Bosons in a Landau level at ν = 100 with V₀, V₂, V₄ and V₆ repulsion: bounds in the thermodynamic limit

Bosons are restricted to a Landau level of the infinite plane, at filling ν = 100. Pairs of relative angular momentum m have the energies V₀ = 1, V₂ = 0.75, V₄ = 0.5 and V₆ = 0.25, and the others none. The magnetic length is 1. Bound e, the least energy per particle of a translation-invariant state.

Bounds are rounded outwards (lower ones down, upper ones up). Gaps come from the printed numbers.

Uncorrelated bosons have e₀ = 2ν Σ V_m = 500. A condensate with one vortex per cell has e = ν Σ_G u(G) over the reciprocal lattice, with u = Σ V_m L_m(G²) exp(−G²/2) = (5/2 − 5 G² + (15/4) G⁴ − (7/6) G⁶ + (17/96) G⁸ − (1/80) G¹⁰ + (1/2880) G¹²) exp(−G²/2). Averaged over translations, these bound e from above. Each u is taken at the unrounded G, and r collects the further shells and the rounding.
Triangular, G ≈ 0, 2.69, 4.67, 5.39: 100·[2.5 + 6·0.215 + 6·0.0984 + 6·0.0251 + r] ≤ 453.03, with r ≈ −0.00076.
Square, G ≈ 0, 2.51, 3.54, 5.01: 100·[2.5 + 4·0.202 + 4·0.155 + 4·0.0577 + r] ≤ 426.95, with r ≈ 0.11063.
Rectangular of aspect 4.75 (the best of 32 further shapes), G ≈ 0, 1.15, 2.30, 3.45: 100·[2.5 + 2·0.124 + 2·0.198 + 2·0.162 + r] ≤ 381.91, with r ≈ 0.3511.

The pair projector on m has the Fourier transform 4π L_m(q²) exp(−q²/2), with Laguerre's L_m. A positive-definite interaction costs at least its Hartree energy less its self-energy, which for that projector is ν − (−1)^m per particle. Pairs with odd m don't occur, so their energies can be changed freely, and the others can be lowered. So use any pair energies w_m with w_m ≤ V_m for even m and P(x) = Σ w_m L_m(x) ≥ 0 for x = q² ≥ 0. Then e ≥ 99 Σ_even w_m + 101 Σ_odd w_m.
With w₀, …, w₃ = 1, 0.218, 0.75, 0, Σ w_m L_m(x) = 1.968 − 1.718 x + 0.75 x²/2!. An exact root count shows P ≥ 0, with a local minimum of 0.00032 at q ≈ 1.51. So e ≥ 99·1.75 + 101·0.218 ≥ 195.26.
With w₀, …, w₉ = 1, 0.525, 0.681, 0.272, 0.305, 0.322, 0.25, 0.086, 0, −0.009, Σ w_m L_m(x) = 3.432 − 7.554 x + 11.779 x²/2! − 11.966 x³/3! + 7.541 x⁴/4! − 2.494 x⁵/5! + 0.096 x⁶/6! + 0.238 x⁷/7! − 0.081 x⁸/8! + 0.009 x⁹/9!. An exact root count shows P ≥ 0, with local minima of 0.00089 at q ≈ 1.11, 0.0050 at q ≈ 2.15, 0.31 at q ≈ 3.83 and 744 at q ≈ 5.44. So e ≥ 99·2.236 + 101·1.196 ≥ 342.16.

The table gives nearly the best such bound, with w_m to six places, as more m are used, so its rows are separate certificates that can beat the more coarsely rounded working above. It also describes the dual optimum (uncertified): the rings where P = 0, which carry all its structure factor, and its pairs per particle in each channel, which would be 200 without correlations.
m ≤ | e ≥ | gap | first rings, q | pairs, m = 0, 2, … | time
1 | 99.00 | 240% | – | 99.0 | 0.1 s
3 | 195.29 | 158% | 1.51 | 177, 23.9 | 0.5 s
5 | 268.38 | 96% | 1.27, 2.66 | 242, 0, 52.1 | 0.5 s
7 | 332.05 | 42% | 1.11, 2.20, 4.06 | 301, 15.5, 0, 77.7 | 0.5 s
9 | 342.64 | 33% | 1.11, 2.15, 3.84 | 307, 0, 0, 143 | 0.5 s
13 | 344.37 | 32% | 1.12, 2.17 | 302, 0, 4.55, 163 | 0.6 s
21 | 345.47 | 31% | 1.13, 2.18, 3.23 | 298, 0, 7.92, 173 | 0.9 s
33 | 345.74 | 31% | 1.13, 2.17, 3.23 | 299, 0, 8.86, 171 | 0.8 s
So 345.74 ≤ e ≤ 381.91, with the lower bound from the row m ≤ 33, whose own certificate isn't printed. Gaps are shares of e₀ − 381.91 = 118.09, and include the trial state's error.

Other fillings, with m ≤ 21:
ν | e ≥ | e ≤ | best state tried
2/3 | 1.40 | 2.55 | rectangular of aspect 4.75
3/2 | 4.22 | 5.73 | rectangular of aspect 4.75
3 | 9.40 | 11.46 | rectangular of aspect 4.75
6 | 19.75 | 22.92 | rectangular of aspect 4.75
20 | 68.13 | 76.39 | rectangular of aspect 4.75